Bose–Hubbard model on the triangular lattice at fixed chemical potential: moment bootstrap

Each site of the infinite triangular lattice holds any number of bosons, n = b†b. A site has 6 neighbours.
H = −Σ_⟨ij⟩ (b_i†b_j + h.c.) + 2 Σ n_i(n_i − 1).
Bound e, the lowest energy per site over all particle numbers.

Bounds and proved ranges are rounded outwards (lower ends down, upper ends up). Gaps come from the rounded bounds.

For a first lower bound, dropping (b_i − b_j)†(b_i − b_j) ≥ 0 from every bond leaves 2n(n − 1) − 6n on each site. For n = 0, 1, 2, … this convex function starts 0, −6, −8, −6, 0, so e ≥ −8.

Trial states give the upper bounds −5.358 from a mean-field product with ⟨n⟩ = 1.71 and |⟨b⟩| = 1.27; −5.387 from a product of clusters of 4 sites.

The bootstrap works with the moments of a large periodic lattice's ground state, which stays a ground state when averaged over the space group, complex conjugation and the global phase. Let 1 be a neighbour of site 0, and average over the choices. Then
e = 2⟨b†²b²⟩ − 6⟨b₀†b₁⟩.
Minimizing this under constraints that the ground state obeys gives a lower bound. For any operators O, the matrix ⟨O†O′⟩ is positive (positivity), and ⟨[H, O]⟩ = 0 (stationarity). As no O can lower the energy, the matrix G(O, O′) = ½⟨O†[H, O′] + O′†[H, O]⟩ is positive too (stability). For example,
G(b, b) = −4⟨b†²b²⟩ + 6⟨b₀†b₁⟩
G(b†, b†) = 8⟨n⟩ + 4⟨b†²b²⟩ − 6⟨b₀†b₁⟩
G(n, n) = 6⟨b₀†b₁⟩
G(b², b²) = −4⟨b†²b²⟩ − 8⟨b†³b³⟩ + 12⟨b₀†²b₀b₁⟩
G(b†b², b†b²) = −4⟨b†²b²⟩ − 12⟨b†³b³⟩ − 4⟨b†⁴b⁴⟩ + 12⟨b₀†²b₀b₁⟩ + 6⟨b₀†³b₀²b₁⟩
G(b†², b†²) = 8 + 64⟨n⟩ + 52⟨b†²b²⟩ + 8⟨b†³b³⟩ − 24⟨b₀†b₁⟩ − 12⟨b₀†²b₀b₁⟩
G(b, b†b²) = −4⟨b†²b²⟩ − 4⟨b†³b³⟩ + 6⟨b₀†²b₀b₁⟩

The first rung is positivity for the operators 1, b₀², b₀³, and b, b† and n on site 0 and its 6 neighbours. Later rungs add stationarity and stability, which grow with the moments in use, and these groups of operators with their adjoints (not counting any that the first rung has):
hops (12 operators): b_i†b_j, n_j on bonds at site 0
far (24 operators): b within two steps
cubics (62 operators): b_i, n_i b_i, n_i b_j, b_i†b_j² on the hops' bonds
pairs (25 operators): b_i², b_i b_j there
quartics (37 operators): b_i†²b_i², b_i†²b_i b_j, n_i n_j there
integers: ⟨O†(n₀ − m)(n₀ − m − 1)O′⟩ is positive, for m = 0…3 and O of degree 2 or less
Each dual certificate is checked in interval arithmetic. Its residual is controlled by a priori bounds ⟨b†ᵏbᵏ⟩ ≤ 2.5, 3.8, 7.3, 16, … for k = 1, 2, …, which follow from G(bᵏ, bᵏ) ≥ 0.

Each row keeps the earlier constraints. Where there was a choice, the first column shows the gap that each candidate would leave, and the best was taken. Gaps to −5.387 are relative to the size of the best trial state's hopping energy, which is 9.68.
gap if added | added | moments | largest matrix | e ≥ | gap | seconds (other candidates excluded)
– | first rung | 9 | 8 | −8.001 | 27% | 0.04
– | stationarity and stability | 14 | 8 | −8.001 | 27% | 0.03
hops 4.7%, far 27%, cubics 6.7%, pairs 27%, quartics 21%, integers 27% | hops | 61 | 20 | −5.839 | 4.7% | 0.1
far 4.7%, cubics 3.2%, pairs 3.7%, quartics 3.0%, integers 4.7% | quartics | 168 | 57 | −5.674 | 3.0% | 0.2
far 2.9%, cubics 2.7%, pairs 3.0%, integers 2.9% | cubics | 406 | 57 | −5.645 | 2.7% | 1
far 2.0%, pairs 2.7%, integers 2.7% | far | 527 | 57 | −5.579 | 2.0% | 2
pairs 2.0%, integers 2.0% | pairs | 527 | 57 | −5.578 | 2.0% | 3
– | integers | 527 | 57 | −5.578 | 2.0% | 3
The last rung has 51 stationarity equations. Its gap is 3.8% without stability, 3.2%* without quartics, 2.9% without cubics, 2.7% without hops, 2.7% without far and still 2.0% without any one of stationarity, pairs or integers. An asterisk means that the solver stalled short of the optimum, and the entry is the best that was certified with those constraints or some of them.

Some optimal moments of the first and last rungs follow. They are uncertified, and quantities at an optimum use their unrounded values. Extremizing a moment on the last rung, with the energy held below the best trial state's, proves a range for it. A dash marks a first-rung moment that isn't in e.
moment | first rung | last rung | proved range
⟨n⟩ | 2.00 | 1.74 | 1.65 to 1.81
⟨b†²b²⟩ | 2.00 | 2.18 | 1.97 to 2.36
⟨b₀†b₁⟩ | 2.00 | 1.66 | 1.55 to 1.71
⟨n₀n₁⟩ | – | 2.92 | 2.66 to 3.14
⟨b†³b³⟩ | – | 1.93 | 1.61 to 2.16
At the last optimum, G(b, b†b²)² ≤ G(b, b) G(b†b², b†b²) reads 1.91² ≤ 1.21 × 7.47. The density is strictly between 1 and 2, which excludes a Mott insulator of integer filling. Maximizing e under the same constraints, with no trial state, gives e ≤ −0.578. In all, −5.578 ≤ e ≤ −5.387. Fitted to the last rung's moments, the operator A ≈ b₀ + 0.28n₀b₀ − 0.22 Σ_j b_j + 0.01n₀ Σ_j b_j − 0.02 Σ_j n_j b_j has ⟨A†A⟩ = 0.0013 before rounding, against 1.7 for its first term alone, so its square is a nearly tight constraint.

With stationarity, stability, hops, quartics and cubics added, at other chemical potentials:
coefficient of Σ n | e ≥ | trial state's e | ⟨n⟩
2 | −2.67 | −2.47 | 1.05 to 1.30
1 | −4.03 | −3.79 | 1.32 to 1.57
−1 | −7.53 | −7.26 | 1.86 to 2.09
−2 | −9.68 | −9.38 | 2.13 to 2.35